Bounds on the magnetization of the Kondo lattice model on the two-leg ladder at n = 1

Spin-½ electrons move on an infinite one-dimensional lattice with sites A and B in each cell. Each site i also has a localized spin ½, labelled i′. Each cell's bonds, with the far end's cell offset in brackets, are of two types:
  α (legs): A–A(1), B–B(1), with t = 1
  β (rungs): A–B, with t = 1.5
Each site has three bonds.

  H = −Σ_bonds t T_ij + Σ_sites J_K S_i·S_i′,

with T_ij = Σ_σ (c†_iσ c_jσ + h.c.) and S_i the spin at i. Here J_K = 2. There is n = 1 electron per site. Let m be twice the total Sᶻ per site, and e(m) the lowest energy per site at that m. How large can m be in a ground state, with and without a field term −b m?

Bounds are rounded outwards (lower ones down, upper ones up), the lines' intercepts down and trial values Φ up; a tiny safety margin can shift even round values. Percentages come from the printed numbers, and the percentage of saturation is rounded up.

Lower bounds come from Anderson's argument. In a symmetry-averaged state equivalent terms have equal means, so one cell of H − 2bSᶻ has the same mean as any cluster operator h with the same total coefficient for each type of term. That mean is at least the lowest level of h over all particle numbers. All sites are equivalent. The coefficients are optimized on the sites A0 B0 A1, and then on A0 B0 A1 B1, in 0.6 s a point. Sites are named by position, so B1 is site B of cell 1. Upper bounds are from matrix-product states of bond dimension up to 56. The gap between the two is given relative to the energy 0.670 that the lowest trial state gains over uncorrelated sites, filled at random so as to minimize just the on-site terms. These have energy −1.500.

At m = 1/2, with sites numbered from 1 as listed, the coefficients on three sites, at b = 0.04, round to
  h = −2 T_13 − 1.5 T_12 + 3.82 S_1·S_1′ + 0.05 S_2·S_2′ + 0.13 S_3·S_3′ − 0.25 Sᶻ_1 − 0.11 Sᶻ_2 + 0.2 Sᶻ_3 − 0.12 Sᶻ_1′ − 0.01 Sᶻ_2′ − 0.03 Sᶻ_3′.
With 0, 1, 2, … electrons the lowest levels are about −0.08, −4.34, −5.441, −5.480, −5.441, −4.34, −0.08. The proved minimum gives e ≥ [−5.4798 + 0.04]/2 ≥ −2.720.

At m = 5/3, the coefficients on three sites, at b = 4.02, round to
  h = −2 T_13 − 1.5 T_12 + 1.74 S_1·S_1′ + 1.11 S_2·S_2′ + 1.15 S_3·S_3′ − 7.92 Sᶻ_1 − 3.57 Sᶻ_2 − 4.59 Sᶻ_3 − 6.95 Sᶻ_1′ − 4.51 Sᶻ_2′ − 4.62 Sᶻ_3′.
The levels are about −8.04, −13.36, −15.067, −15.085, −15.067, −13.36, −8.04. The proved minimum gives e ≥ [−15.0853 + 4.02 × 10/3]/2 ≥ −0.843. A separate certificate, not shown, has less rounded coefficients, and its own minimum over all particle numbers gives −0.842.

The table's other lower bounds, including all those on 4 sites, come from separate certificates that are not shown. Unless stated otherwise, what follows uses the better lower bound in each row. Full polarization is m = 2. Each certificate holds at every m, as a line of slope b below e(m).
m | lower bound, 3 sites | lower bound, 4 sites | upper bound | gap | the better bound's line
0 | −2.727 | −2.470 | −2.170 | 45% | −2.47
1/2 | −2.720 | −2.380 | −2.037 | 51% | −2.572 + 0.383m
1 | −2.573 | −2.087 | −1.730 | 53% | −3.212 + 1.125m
4/3 | −2.183 | −1.702 | −1.409 | 44% | −3.241 + 1.154m
3/2 | −1.513 | −1.509 | −1.146 | 54% | −3.245 + 1.157m
5/3 | −0.842 | −0.840 | −0.721 | 18% | −7.537 + 4.018m
The fully polarized state is a single product state, with e(2) = 0.5 exactly.

Without a field, no line may lie above a trial energy at the ground state's m. Here the state with m = 0 reaches −2.170, so m ≤ (−2.170 + 3.212)/1.125 ≤ 0.93. That is 47% of saturation at most. By convexity and spin reversal e(0) is the minimum, so full polarization costs at least 0.500 + 2.170 = 2.67 and at most 0.500 + 2.470 = 2.97 per site. To beat the state with m = 5/3, saturation needs b ≥ (0.500 + 0.721)/(1/3) ≥ 3.663.

In a field, m minimizes e − bm. A line a + sm and a trial value Φ of e − bm then require a + (s − b)m ≤ Φ.
  At b = 1 the state with m = 4/3 reaches −2.742, so m ≥ (−2.742 + 2.572)/(0.383 − 1) ≥ 0.27 and m ≤ (−2.742 + 7.537)/(4.018 − 1) ≤ 1.59.
  At b = 1.5 the state with m = 4/3 reaches −3.409, so m ≥ (−3.409 + 2.572)/(0.383 − 1.5) ≥ 0.74 and m ≤ (−3.409 + 7.537)/(4.018 − 1.5) ≤ 1.64.
  At b = 2.5 the state with m = 3/2 reaches −4.896, so m ≥ (−4.896 + 3.241)/(1.154 − 2.5) ≥ 1.22 and m ≤ (−4.896 + 7.537)/(4.018 − 2.5) ≤ 1.74.
  At b = 3 the state with m = 5/3 reaches −5.721, so m ≥ (−5.721 + 3.245)/(1.157 − 3) ≥ 1.34 and m ≤ (−5.721 + 7.537)/(4.018 − 3) ≤ 1.79.

Convexity also brackets the field that holds a given m between chords (lower limits under 0.01 are left out):
  m = 1/2: b ≤ (−1.409 + 2.380)/(5/6) ≤ 1.17
  m = 1: b ≥ (−2.087 + 2.170) ≥ 0.08 and b ≤ (−1.146 + 2.087)/0.5 ≤ 1.89
  m = 4/3: b ≥ (−1.702 + 2.037)/(5/6) ≥ 0.40 and b ≤ (−0.721 + 1.702)/(1/3) ≤ 2.95
  m = 3/2: b ≥ (−1.509 + 2.037) ≥ 0.52 and b ≤ (0.500 + 1.509)/0.5 ≤ 4.02
  m = 5/3: b ≥ (−0.840 + 1.146)/(1/6) ≥ 1.83 and b ≤ (0.500 + 0.840)/(1/3) ≤ 4.02